Counting the vibrational levels of ²⁰²Hg–¹³²Xe

Let ρ = r/(4.2 Å) > 0 be the scaled separation in ²⁰²Hg–¹³²Xe, and u = 1/ρ. Without rotation, in cm⁻¹,

H = −B d²/dρ² + V, B = 0.01198, V = −147u⁶ − 762u⁸ + 727u¹⁰.

B belongs to the reduced mass 79.79 daltons. V was fitted to counterpoise-corrected CCSD(T) energies in a diffuse triple-zeta basis from 3.8 to 9.4 Å (rms error 2% of the depth), so its coefficients are not the true long-range constants. The rounded numbers define H, whose continuum starts at 0.

Bound the number N of negative eigenvalues, and the scattering length of this model. All claims are about this model, not about experiment.

Bounds on the scattering length, and figures marked "at least" or "at most", are rounded outwards (lower ones down, upper ones up).

The substitution ψ(ρ) = ρφ(u) turns ⟨H⟩/B into ∫(φ′² + qφ²)du, where bound states have φ(0) = 0, and

q = V/(Bu⁴) ≈ −12270u² − 63610u⁴ + 60680u⁶.

The long tail is now a finite well, since q ≥ 0 beyond u ≈ 1.10210. Bargmann's bound is the integral of u|q| over that well, about 4525.63 + 18996.08 − 16509.87 = 7011.84, so N ≤ 7011.

The curve Au¹⁰ − Cu⁶ is solvable at zero energy, by u·exp(−√(A/B)u⁴/4) times Laguerre polynomials, and gains a level each time C/√(AB) passes 5, 13, 21, …. It lies under V for A = 300 and C = 487, as 340 − 762u² + 427u⁴ ≥ 0. Then C/√(AB) = 256.89, so N ≤ 32.

By Sturm's oscillation theorem, N is the number of nodes of the solution of φ″ = qφ that decays into the repulsive wall; it need not vanish at u = 0. Enclose q between staircases and integrate from a point beyond which q ≥ 0. The higher staircase, started with φ = 0, raises H and can only lose nodes. The lower one, started with φ′ = 0, can only gain them. On 4 steps of 0.28, with the phase 0.28√(−q) of each step in units of π:

u | q at most | phase | nodes so far | q at least | phase | nodes so far
1.12 to 0.84 | 4400 | – | 0 | −19500 | 12.45 | 12
0.84 to 0.56 | −8200 | 8.07 | 8 | −19100 | 12.32 | 25
0.56 to 0.28 | −1300 | 3.21 | 11 | −8300 | 8.12 | 33
0.28 to 0 | 0 | – | 11 | −1400 | 3.33 | 36

These staircases give 11 ≤ N ≤ 36. Once the two counts agree, no level crosses zero between the staircases, and the scattering length −4.2φ′(0)/φ(0) Å lies between theirs. Starting from u = 1.2:

steps | N | scattering length (Å) | time
16 | 24 to 31 | no bound | 20 ms
64 | 26 to 28 | no bound | 80 ms
256 | 27 | [−91, 21] | 20 ms
1024 | 27 | [−5, 9] | 60 ms
4096 | 27 | [1.3, 4.4] | 200 ms
16384 | 27 | [2.53, 3.30] | 0.97 s
65536 | 27 | [2.82, 3.02] | 3.7 s

So ²⁰²Hg–¹³²Xe has exactly 27 vibrational levels in this model. Bargmann's integral is 260 times that, and the solvable curve has 5 too many. The semiclassical count, the integer part of ∫√(−q)du/π + 3/8 = 27.733, is right. Gribakin and Flambaum's estimate of the length is 21.1292(1 − tan 27.2329453π) = 2.151 Å, which is too low by at least 0.66 Å. Some other isotopes, with 65536 steps:

pair | B | semiclassical | N | scattering length (Å)
²⁰⁰Hg–¹²⁹Xe | 0.01219 | 27.50 | 27 | [21.66, 21.77]
²⁰²Hg–¹²⁹Xe | 0.01214 | 27.55 | 27 | [18.01, 18.12]
¹⁹⁹Hg–¹³¹Xe | 0.0121 | 27.60 | 27 | [14.92, 15.04]
²⁰²Hg–¹³¹Xe | 0.01203 | 27.68 | 27 | [8.64, 8.80]

Gaps and ratios use the printed bounds unless stated. Intermediate decimals and uncertified values are each rounded from full precision.